Bose–Hubbard model on the ABB chain at filling 3

Each site of the infinite ABB chain (the pattern A, B, B repeats) holds any number of bosons, n = b†b. An A site (1/3 of all) has 2 AB bonds, and a B site has 1 AB bond and 1 BB bond.
H = −Σ_AB K_ij − 3 Σ_BB K_ij + Σ u_i, with K_ij = b_i†b_j + h.c. and u = 3n(n − 1), to which B sites add 3n.
Bound e, the lowest energy per site at mean density ⟨n⟩ = 3.

Bounds and percentage ranges are rounded outwards (lower ends down, upper ends up). Gaps and other percentages come from the printed numbers.

Anderson's bound writes H as a sum of overlapping cluster Hamiltonians h, each at least its lowest level. A chemical potential handles the density: replacing u by v = u − 13.2n shifts e by −39.6. Each h conserves N = Σ n, so small N can be diagonalized (levels at or near the minimum are rounded down, to certified floors). For the tail of large N, h is bounded by a sum of one-site floors, since ±K_ij ≤ n_i + n_j.
An AB bond, from A to B, has h = −K₁₂ + ½v₁ + ¼v₂. For N = 0…7 the lowest levels are 0, −6.833, −11.274, −14.535, −16.747, −17.963, −18.174, −17.383. For whole n the floor is 1.5n² − 9.1n ≥ 2n − 20.4 on A and 0.75n² − 4.3n ≥ 2n − 13.2 on B, so h ≥ 2N − 33.6, which is at least −17.6 from N = 8 on.
A BB bond has h = −3K₁₂ + ¾(v₁ + v₂). On |3, 3⟩, |4, 2⟩, |5, 1⟩, |6, 0⟩ (symmetrized) it is [−18.9, −6√6, 0, 0; −6√6, −14.4, −3√10, 0; 0, −3√10, −0.9, −3√6; 0, 0, −3√6, 21.6]. For N = 0…7 the lowest levels are 0, −10.65, −19.458, −26.074, −30.53, −32.781, −32.8233, −30.646. For whole n the floor is 2.25n² − 12.9n ≥ 3n − 27.6 on each end, so h ≥ 3N − 55.2, which is at least −31.2 from N = 8 on.
So e ≥ 39.6 + 2/3 × (−18.174) + 1/3 × (−32.8233) ≥ 16.542.

For the star of bonds around an A site, let h be 0.88u − 12.87n at the centre, plus the mean of 0.18u − 1.78n − 1.24K over its 2 AB neighbours. For N = 0…13 the lowest levels are 0, −12.932, −20.676, −23.749, −25.294, −26.438, −27.252, −27.761, −27.9803, −27.917, −27.577, −26.964, −26.08, −24.929. For whole n the floor is 2.64n² − 16.75n ≥ 1.8n − 31.96 on the centre and 0.27n² − 1.51n ≥ 1.8n − 10.14 on each of 2 tips, so h ≥ 1.8N − 52.24, which is at least −27.04 from N = 14 on.
For the star of bonds around a B site, let h be 0.58u − 8.69n at the centre, plus 0.06u − 0.675n − 0.38K for its AB neighbour, plus 0.33u − 4.64n − 1.5K for its BB neighbour. For N = 0…14 the lowest levels are 0, −7.548, −12.999, −17.22, −20.188, −22.017, −23.138, −23.919, −24.387, −24.554, −24.426, −24.008, −23.303, −22.312, −21.037. For whole n the floor is 1.74n² − 10.57n ≥ 1.5n − 20.55 on the centre, 0.18n² − 1.235n ≥ 1.5n − 10.36 on one tip and 0.99n² − 6.14n ≥ 1.5n − 14.72 on one tip, so h ≥ 1.5N − 45.63, which is at least −23.13 from N = 15 on.
The stars add up to H with u replaced by u − 14.22n, so e ≥ 42.66 + 1/3 × (−27.9803) + 2/3 × (−24.554) ≥ 16.963.

Trial states bound e from above. The best Gutzwiller product of one-site states that was found has probabilities P(0), P(1), … ≈ <0.001, 0.010, 0.177, 0.506, 0.268, 0.037, 0.002, <0.001, … with |⟨b⟩| = 1.56 on A, and 0.002, 0.047, 0.276, 0.422, 0.208, 0.041, 0.004, <0.001, … with |⟨b⟩| = 1.59 on B. From its unrounded amplitudes, on-site energy 26.2781 and hopping −8.3856 give e ≤ 17.893. Products of clusters of 2 and 1 sites, holding all the BB bonds, give 17.587. Matrix-product states of bond dimension 2, 4, 8 and 12 give 17.466, 17.366, 17.358 and 17.355.

In the table, a cluster's bonds first have equal weights within a class, each with its share of its ends. Then each u, n and bond gets its own weight. The chemical potential is optimized for every entry. Sectors up to the listed N are certified one by one, on symmetric states, which hold the lowest level by Perron–Frobenius. An asterisk means that the tail's floor is reached, so a higher N could do better. Gaps from the reweighted bounds to 17.355 are relative to T = 8.64, the size of the hopping energy in the matrix-product state.
clusters | sites | N ≤ | states in the largest sector | e ≥ (equal) | e ≥ (reweighted) | gap | seconds
bonds | 2, 2 | 24 | 25 | 16.543 | 16.566 | 9.1% | 0.2
stars | 3, 3 | 13 | 105 | 16.944 | 16.985 | 4.3% | 0.4
4 consecutive sites | 4, 4 | 34 | 7770 | 17.110 | 17.168 | 2.2% | 19
5 consecutive sites | 5, 5 | 31 | 52360 | 17.169 | 17.235* | 1.4% | 140

For the 5 consecutive sites, leaving the weights of n, of u or of the bonds unoptimized gives 17.187, 17.183 or 17.188. With all weights free, also making equivalent sites agree on every P(n) up to n = 6 adds nothing visible. Thus 17.235 ≤ e ≤ 17.355, and the Gutzwiller bound is too high by 6.2% to 7.7% of T.

With the hopping scaled by s, using reweighted stars:
s | e ≥ | Gutzwiller e ≤ | its largest |⟨b⟩|
1/4 | 23.045 | 23.458 | 1.30
1/2 | 21.215 | 21.839 | 1.48
3/4 | 19.157 | 19.938 | 1.55
5/4 | 14.742 | 15.757 | 1.62
3/2 | 12.447 | 13.555 | 1.64
2 | 7.747 | 9.014 | 1.68
As e is concave in s, the true hopping energy at s = 1 is at least (7.747 − 17.355)/1 = −9.608 and at most (17.355 − 21.215)/0.5 = −7.72.